Certified correlations of the spin-2 Heisenberg chain with biquadratic exchange

Each site n ∈ ℤ has a spin Sₙ of length 2 (ħ = 1), and

H = Σₙ [Sₙ·Sₙ₊₁ + 0.2 (Sₙ·Sₙ₊₁)²].

Bound the mean of O = (Sₙ·Sₙ₊₁)², averaged over n, in every ground state, and then other correlations.

Bounds are rounded outwards (lower ones down, upper ones up). Widths come from the printed bounds.

The spectrum of O runs from 0 to 36. A matrix-product state of bond dimension χ = 48 has energy at most U = −0.8078 per site. A ground state of H is a trial state for H + tΣₙO, so if that operator's energy is at least L(t), then t⟨O⟩ ≥ L(t) − U.

For t = 0.25, that operator is the sum of the translates of

K = 0.5 S₁·S₂ + 0.5 S₂·S₃ + 0.225 (S₁·S₂)² + 0.225 (S₂·S₃)².

For total spin 4, with S₁ + S₂ of length 2, 3 or 4, the matrix is [[1039/280, 17√70/56, 27√110/280], [17√70/56, 191/80, 33√77/560], [27√110/280, 33√77/560, 689/112]]. The lowest sectors of K begin at 0.621 for total spin 1, 0.698 for 2, 1.008 for 3 and 0.4165 for 4. So ⟨O⟩ ≥ (0.416 + 0.8078)/0.25 ≥ 4.895.

For t = −0.25, take

K = 0.5 S₁·S₂ + 0.5 S₂·S₃ − 0.025 (S₁·S₂)² − 0.025 (S₂·S₃)².

The lowest sectors of K begin at −4.884 for total spin 1, −6.318 for 2 and −4.258 for 3. So ⟨O⟩ ≤ (−6.318 + 0.8078)/(−0.25) ≤ 22.041.

Averaged over translations, any state's density matrix on S₁…S₅ has equal marginals on its first and last four spins. Minimizing the energy over all such matrices, at round values of t picked with hindsight from the optimization below, gives:

t | L(t) | ⟨O⟩
−0.1 | −2.3725 | ≤ 15.647
−0.05 | −1.4669 | ≤ 13.182
−0.02 | −1.10231 | ≤ 14.726
0.02 | −0.67006 | ≥ 6.887
0.05 | −0.3831 | ≥ 8.494
0.1 | 0.0389 | ≥ 8.467

With t optimized for each side, and shown rounded, the interval closes as follows. Each row rests on separate certificates, which are not printed. Widths are fractions of the operator's spectral range.

cluster | L(0) | best t (lower, upper) | ⟨O⟩ | width | time
S₁S₂ | −1.20001 | 0.13333, −0.075 | 6.058 to 14.230 | 23% | 0.06 s
S₁S₂S₃ | −1.20001 | 0.13333, −0.075 | 6.058 to 14.230 | 23% | 0.1 s
S₁…S₄ | −0.923 | 0.11753, −0.062032 | 7.953 to 13.446 | 15% | 0.3 s
S₁…S₅ | −0.879 | 0.0686, −0.05744 | 8.588 to 13.150 | 13% | 2 s

Without any U, S₁…S₅ allows 3.714 to 25.906; with U = 0.00001 (χ = 1), 3.898 to 23.700; with U = −0.562 (χ = 2), 6.352 to 16.730; with U = −0.718 (χ = 4), 7.584 to 14.543; with U = −0.776 (χ = 8), 8.174 to 13.673.

The same method bounds other means. The last two columns, from the density matrix that gives L(0) and from the trial state, are uncertified.

operator | spectral range | proved on S₁…S₅ | width | at L(0) | trial state
Sₙ·Sₙ₊₁ | 10 | −3.438 to −2.525 | 9.1% | −3.039 | −3.070
(Sₙ·Sₙ₊₁)² | 36 | 8.588 to 13.150 | 13% | 10.801 | 11.310
Sₙ·Sₙ₊₂ | 10 | −1.679 to 0.664 | 23% | −0.731 | −0.296
Sₙ·Sₙ₊₃ | 10 | −0.627 to 2.972 | 36% | 1.540 | 0.968

The signs of ⟨Sₙ·Sₙ₊₂⟩ and ⟨Sₙ·Sₙ₊₃⟩ stay open.